A one-particle bond with moving nuclei: (d, d, μ⁻)

With rounded mass ratios and Coulomb forces alone, (d, d, μ⁻) has masses 18, 18 and 1 and charges 1, 1 and −1. In the 3D continuum (ħ = 1),
H = p₁²/36 + p₂²/36 + p₃²/2 + 1/r₁₂ − 1/r₁₃ − 1/r₂₃.
E is the bottom of the spectrum at zero total momentum, with no exchange symmetry imposed.

Final and intermediate bounds are rounded outwards (lower ones down, upper ones up) unless uncertified, with their coefficients and those of P rounded in the safe direction. The gap comes from the printed bounds.

1. Trial states. Any state's mean energy bounds E from above. With R = r₁₂, take ψ² = Rⁿ exp(−r₁₃ − r₂₃ − (b − 1)R). Integrating out particle 3 leaves R the weight (3 + 3R + R²)Rⁿ⁺²e^(−bR), and a factor 1/r₁₃ replaces the bracket by 3 + 3R. Below, the integrals are in units of n!/bⁿ⁺¹. By parts, ψ = e^(−F) has ⟨pᵢ²⟩ = ⟨∇ᵢ²F⟩/2. With ⟨1/r₂₃⟩ = ⟨1/r₁₃⟩, that gives ⟨p₃²⟩ = ⟨1/r₁₃⟩ and ⟨p₁²⟩ = ⟨p₂²⟩ = ⟨2/r₁₃ + 2(b − 1)/R − n/R²⟩/4. The kinetic energy is T = (19/36)⟨1/r₁₃⟩ + (2(b − 1)⟨1/R⟩ − n⟨1/R²⟩)/72, and the net attraction is V = 2⟨1/r₁₃⟩ − ⟨1/R⟩. The best dilation gives −V²/(4T). A scan up to n = 24 suggests the last of these:
n = 0, b = 1.1: the norm is 6/1.1² + 18/1.1³ + 24/1.1⁴ ≈ 34.87467, and ⟨1/r₁₃⟩ ≈ (6/1.1² + 18/1.1³)/34.87467 ≈ 0.529965 and ⟨1/R⟩ ≈ (3/1.1 + 6/1.1² + 6/1.1³)/34.87467 ≈ 0.349647.
So T ≤ 0.28068, V ≥ 0.71028 and E ≤ −0.71028²/(4·0.28068) ≤ −0.4493.
n = 2, b = 1.8: the norm is 36/1.8² + 180/1.8³ + 360/1.8⁴ ≈ 76.26886, and ⟨1/r₁₃⟩ ≈ (36/1.8² + 180/1.8³)/76.26886 ≈ 0.550360, ⟨1/R⟩ ≈ (9/1.8 + 36/1.8² + 60/1.8³)/76.26886 ≈ 0.346133 and ⟨1/R²⟩ ≈ (3 + 9/1.8 + 12/1.8²)/76.26886 ≈ 0.153453.
So T ≤ 0.29390, V ≥ 0.75458 and E ≤ −0.75458²/(4·0.29390) ≤ −0.4843.
n = 7, b = 3.6: the norm is 216/3.6² + 2160/3.6³ + 7920/3.6⁴ ≈ 110.1166, and ⟨1/r₁₃⟩ ≈ (216/3.6² + 2160/3.6³)/110.1166 ≈ 0.571784, ⟨1/R⟩ ≈ (24/3.6 + 216/3.6² + 720/3.6³)/110.1166 ≈ 0.352040 and ⟨1/R²⟩ ≈ (3 + 24/3.6 + 72/3.6²)/110.1166 ≈ 0.138237.
So T ≤ 0.31377, V ≥ 0.79152 and E ≤ −0.79152²/(4·0.31377) ≤ −0.4991.

2. Fixed nuclei, from below. Dropping p₁² and p₂² can only lower E (Brattsev and Epstein). With r₁ and r₂ for r₁₃ and r₂₃, E is at least the least value of ε + 1/R, where ε is the lowest level of h = −∇²/2 − 1/r₁ − 1/r₂ with centres R apart. Put ξ = (r₁ + r₂)/R, η = (r₂ − r₁)/R, x = η² and ψ = (ξ + c)^σ·e^(−pξ)P(x), with σ = 2R/(2p) − 1. Then hψ/ψ + 2p²/R² = (GP/P − f)/(2r₁r₂), where y = 1/(ξ + c),
f = σ[2pc + σ + 1 − 2(p(c² − 1) + cσ)y + (σ − 1)(c² − 1)y²] and GP = (1 − x)(p²P − 2P′ − 4xP″) + 4xP′.
By Barta's inequality, P > 0 and GP ≥ P·max f prove that h is at least −2p²/R². P comes from the power series, and a polynomial is nonnegative on [0, 1] if its coefficients' running sums are.
R = 1.4, p = 1.14: σ = 2.8/2.28 − 1 ≈ 0.22807, and c = 0.9 gives f ≤ 0.749 + 0.006y + 0.034y² ≤ 0.762 for 0 < y ≤ 1/1.9. P = 1 + 0.26x has GP − 0.762P = 0.0176 + 0.400176x − 0.337896x² ≥ 0. So R²ε ≥ −2.5992.
R = 3.6, p = 2.35: σ = 7.2/4.7 − 1 ≈ 0.53191, and c = 0.9 gives f ≤ 3.065 − 0.034y + 0.048y² ≤ 3.065 for 0 < y ≤ 1/1.9. P = 1 + 1.22x + 0.4x² has GP − 3.065P = 0.0175 − 0.00435x + 2.24555x² − 2.209x³ ≥ 0. So R²ε ≥ −11.045.
R = 8.9, p = 4.94: σ = 17.8/9.88 − 1 ≈ 0.80162, and c = 0.92 gives f ≤ 8.731 + 0.035y + 0.025y² ≤ 8.757 for 0 < y ≤ 1/1.92. P = 1 + 7.823x + 12.07x² + 7.981x³ + 2.956x⁴ + 0.714x⁵ has GP − 8.757P = 0.0006 + 0.0977518x − 0.0849008x² − 0.0099374x³ + 0.058218x⁴ + 17.5746308x⁵ − 17.4241704x⁶ ≥ 0. So R²ε ≥ −48.8072.

3. Between those distances. R²ε is concave, since in units of R the operator R²h is linear in R. So it lies above its chords, and for U = ε + 1/R:
R ≤ 0.73: the united atom gives R²ε ≥ −2R², and U ≥ −0.631.
0.73 to 1.4: R²ε ≥ 0.605 − 2.289R, so U ≥ 0.605/R² − 1.289/R ≥ −0.687, with the minimum at R ≈ 0.939.
1.4 to 3.6: R²ε ≥ 2.775 − 3.839R, so U ≥ 2.775/R² − 2.839/R ≥ −0.727, with the minimum at R ≈ 1.95.
3.6 to 8.9: R²ε ≥ 14.605 − 7.125R, so U ≥ 14.605/R² − 6.125/R ≥ −0.643, with the minimum at R ≈ 4.77.
R ≥ 8.9: ε rises with R (Lieb and Simon), so U ≥ −48.8072/8.9² ≥ −0.617.
So E ≥ −0.727.

Result: −0.727 ≤ E ≤ −0.4991. The gap is 45.7% of the trial state's total binding, 0.4991. The continuum starts with the atom of particles 1 and 3, at −(18/19)·1²/2 = −9/19. So the system is bound by at least 0.0254, which the state with n = 0 fails to prove. The exact fixed-nucleus curve, which guided each R and p, would give −0.603 as the lower bound (uncertified).